Do the charges −1, −1.1 and 1.1 bind at masses 1, 0.8 and 0.1?

In the 3D continuum (ħ = 1), three particles with masses 1, 0.8 and 0.1 and charges −1, −1.1 and 1.1 have
H = p₁²/2 + 5p₂²/8 + 5p₃² + 1.1/r₁₂ − 1.1/r₁₃ − 1.21/r₂₃.
E is the bottom of the spectrum at zero total momentum.

Final and intermediate bounds are rounded outwards (lower ones down, upper ones up), with their coefficients rounded in the safe direction. Percentages come from the printed numbers.

1. The threshold. The atom 13 has reduced mass 1/11 and energy −0.055 and the atom 23 has reduced mass 4/45 and energy −14641/225000, so binding means E < −14641/225000 ≈ −0.06507.

2. One exponential. Any state's mean energy bounds E from above. Put r₁₂ = x + y, r₁₃ = x + z, r₂₃ = y + z, with volume r₁₂r₁₃r₂₃ dx dy dz. For the weight exp(−αx − βy − γz), let Π = αβγ. In units of 1/Π³, the overlap (the integral of 1) is 2(α + β + γ)(αβ + αγ + βγ) − 4Π, and the integral of 1/r₁₂ is 2α²β² + (α + β + γ)Π. By parts, ψ = e^(−F) has ⟨p²⟩ = ⟨∇²F⟩/2. Between two exponentials with exponents a, b and a′, b′ at a particle, its p² gives (a + b)(a′ + b′) − (ab′ + a′b)(1 − cos θ), with θ the angle there, and the integral of 1 − cos θ₁ is 4α²(β + γ). Take ψ = exp(−r₁₂/2 − 13r₂₃/2).
ψ² has (α, β, γ) = (1, 14, 13), Π = 182 and overlap 2·28·209 − 4·182 = 10976. 1/r₁₂ gives 2·14² + 5096 = 5488, 1/r₁₃ gives 2·13² + 5096 = 5434 and 1/r₂₃ gives 2·182² + 5096 = 71344.
Then p₁² gives (1/2)·5488 = 2744, p₂² gives (1/2)·5488 + (13/2)·71344 = 466480 and p₃² gives (13/2)·71344 = 463736. The kinetic energy is (1/2)·2744 + (5/8)·466480 + 5·463736 = 2611602 and the net attraction is −1.1·5488 + 1.1·5434 + 1.21·71344 = 86266.84.
Multiplying the exponents by λ gives ⟨H⟩ ≤ 237.94λ² − 7.8595λ. At λ ≈ 0.01652, E ≤ −7.8595²/(4·237.94) ≤ −0.06490. That is 0.26% above −14641/225000.

3. Two exponentials. Take ψ = φ + 0.9χ, with φ = exp(−9r₁₃ − 4r₂₃) and χ = exp(−r₁₂ − r₁₃ − 9r₂₃).
φ² has (α, β, γ) = (18, 8, 26), Π = 3744 and overlap 2·52·820 − 4·3744 = 70304. 1/r₁₂ gives 2·144² + 194688 = 236160, 1/r₁₃ gives 2·468² + 194688 = 632736 and 1/r₂₃ gives 2·208² + 194688 = 281216.
Then p₁² gives 9·632736 = 5694624, p₂² gives 4·281216 = 1124864 and p₃² gives 9·632736 + 4·281216 = 6819488. The kinetic energy is (1/2)·5694624 + (5/8)·1124864 + 5·6819488 = 37647792 and the net attraction is −1.1·236160 + 1.1·632736 + 1.21·281216 = 776504.96.
φχ has (α, β, γ) = (11, 14, 23), Π = 3542 and overlap 2·48·729 − 4·3542 = 55816. 1/r₁₂ gives 2·154² + 170016 = 217448, 1/r₁₃ gives 2·253² + 170016 = 298034 and 1/r₂₃ gives 2·322² + 170016 = 377384. The three 1 − cos θ give 17908, 26656 and 52900.
Then p₁² gives 18·55816 − 9·17908 = 843516, p₂² gives 40·55816 − 4·26656 = 2126016 and p₃² gives 130·55816 − 85·52900 = 2759580. The kinetic energy is (1/2)·843516 + (5/8)·2126016 + 5·2759580 = 15548418 and the net attraction is −1.1·217448 + 1.1·298034 + 1.21·377384 = 545279.24.
χ² has (α, β, γ) = (4, 20, 20), Π = 1600 and overlap 2·44·560 − 4·1600 = 42880. 1/r₁₂ gives 2·80² + 70400 = 83200, 1/r₁₃ gives 2·80² + 70400 = 83200 and 1/r₂₃ gives 2·400² + 70400 = 390400.
Then p₁² gives 83200 + 83200 = 166400, p₂² gives 83200 + 9·390400 = 3596800 and p₃² gives 83200 + 9·390400 = 3596800. The kinetic energy is (1/2)·166400 + (5/8)·3596800 + 5·3596800 = 20315200 and the net attraction is −1.1·83200 + 1.1·83200 + 1.21·390400 = 472384.
Relative to φ², the other two have the weights 1.8·(1872/1771)³ ≈ 2.125859 and 0.81·(117/50)³ ≈ 10.37845. The sums are about 633989 for the norm, 281542000 for the kinetic energy and 6838310 for the attraction.
Multiplying the exponents by λ gives ⟨H⟩ ≤ 444.09λ² − 10.786λ. At λ ≈ 0.01214, E ≤ −10.786²/(4·444.09) ≤ −0.06549.

Result: E ≤ −0.06549. The system is bound by at least 0.06549 − 14641/225000 ≥ 0.00041, or about 0.63% of the atom's binding energy, which step 2's state missed. A large basis gives −0.06874 (uncertified), so the proof finds about 11% of the binding.
Step 3's state has ⟨1/r₁₂⟩ ≤ 0.0300, ⟨1/r₁₃⟩ ≈ 0.0408 and ⟨1/r₂₃⟩ ≈ 0.0983. So it stays below −14641/225000 while the coefficient of 1/r₁₂ is under 1.1 + 0.00041/0.0300 ≥ 1.113.

Second case. Three particles with masses 1, 0.8 and 0.1 and charges −1, −1 and 1.2 have
H = p₁²/2 + 5p₂²/8 + 5p₃² + 1/r₁₂ − 1.2/r₁₃ − 1.2/r₂₃.

1. The threshold. The atom 13 has reduced mass 1/11 and energy −18/275 and the atom 23 has reduced mass 4/45 and energy −0.064, so binding means E < −18/275 ≈ −0.06545. Far away, particle 2 feels −1/(5r), which guarantees some binding but not how much.

2. One exponential. Take ψ = exp(−r₁₂/2 − 3r₁₃ − 5r₂₃/2).
ψ² has (α, β, γ) = (7, 6, 11), Π = 462 and overlap 2·24·185 − 4·462 = 7032. 1/r₁₂ gives 2·42² + 11088 = 14616, 1/r₁₃ gives 2·77² + 11088 = 22946 and 1/r₂₃ gives 2·66² + 11088 = 19800.
Then p₁² gives (1/2)·14616 + 3·22946 = 76146, p₂² gives (1/2)·14616 + (5/2)·19800 = 56808 and p₃² gives 3·22946 + (5/2)·19800 = 118338. The kinetic energy is (1/2)·76146 + (5/8)·56808 + 5·118338 = 665268 and the net attraction is −14616 + 1.2·22946 + 1.2·19800 = 36679.2.
Multiplying the exponents by λ gives ⟨H⟩ ≤ 94.606λ² − 5.2160λ. At λ ≈ 0.02757, E ≤ −5.2160²/(4·94.606) ≤ −0.07189. That is 9.8% below −18/275.

3. Two exponentials. Take ψ = φ + 0.9χ, with φ = exp(−r₁₂ − 7r₁₃ − 2r₂₃) and χ = exp(−r₁₂ − 2r₁₃ − 7r₂₃).
φ² has (α, β, γ) = (16, 6, 18), Π = 1728 and overlap 2·40·492 − 4·1728 = 32448. 1/r₁₂ gives 2·96² + 69120 = 87552, 1/r₁₃ gives 2·288² + 69120 = 235008 and 1/r₂₃ gives 2·108² + 69120 = 92448.
Then p₁² gives 87552 + 7·235008 = 1732608, p₂² gives 87552 + 2·92448 = 272448 and p₃² gives 7·235008 + 2·92448 = 1829952. The kinetic energy is (1/2)·1732608 + (5/8)·272448 + 5·1829952 = 10186344 and the net attraction is −87552 + 1.2·235008 + 1.2·92448 = 305395.2.
φχ has (α, β, γ) = (11, 11, 18), Π = 2178 and overlap 2·40·517 − 4·2178 = 32648. 1/r₁₂ gives 2·121² + 87120 = 116402, 1/r₁₃ gives 2·198² + 87120 = 165528 and 1/r₂₃ gives 2·198² + 87120 = 165528. The three 1 − cos θ give 14036, 14036 and 28512.
Then p₁² gives 24·32648 − 9·14036 = 657228, p₂² gives 24·32648 − 9·14036 = 657228 and p₃² gives 81·32648 − 53·28512 = 1133352. The kinetic energy is (1/2)·657228 + (5/8)·657228 + 5·1133352 = 12812283/2 and the net attraction is −116402 + 1.2·165528 + 1.2·165528 = 280865.2.
χ² has (α, β, γ) = (6, 16, 18), Π = 1728 and overlap 2·40·492 − 4·1728 = 32448. 1/r₁₂ gives 2·96² + 69120 = 87552, 1/r₁₃ gives 2·108² + 69120 = 92448 and 1/r₂₃ gives 2·288² + 69120 = 235008.
Then p₁² gives 87552 + 2·92448 = 272448, p₂² gives 87552 + 7·235008 = 1732608 and p₃² gives 2·92448 + 7·235008 = 1829952. The kinetic energy is (1/2)·272448 + (5/8)·1732608 + 5·1829952 = 10368864 and the net attraction is −87552 + 1.2·92448 + 1.2·235008 = 305395.2.
Relative to φ², the other two have the weights 1.8·(96/121)³ ≈ 0.8989387 and 0.81·1³ = 0.81. The sums are about 88079.4 for the norm, 24343900 for the kinetic energy and 805246 for the attraction.
Multiplying the exponents by λ gives ⟨H⟩ ≤ 276.39λ² − 9.1422λ. At λ ≈ 0.01654, E ≤ −9.1422²/(4·276.39) ≤ −0.07559.

Result: E ≤ −0.07559. The system is bound by at least 0.07559 − 18/275 ≥ 0.01013, or about 15.5% of the atom's binding energy. A large basis gives −0.08063 (uncertified), so the proof finds about 67% of the binding.
Step 3's state has ⟨1/r₁₂⟩ ≤ 0.0495, ⟨1/r₁₃⟩ ≈ 0.0861 and ⟨1/r₂₃⟩ ≈ 0.0810. So it stays below −18/275 while the coefficient of 1/r₁₂ is under 1 + 0.01013/0.0495 ≥ 1.20.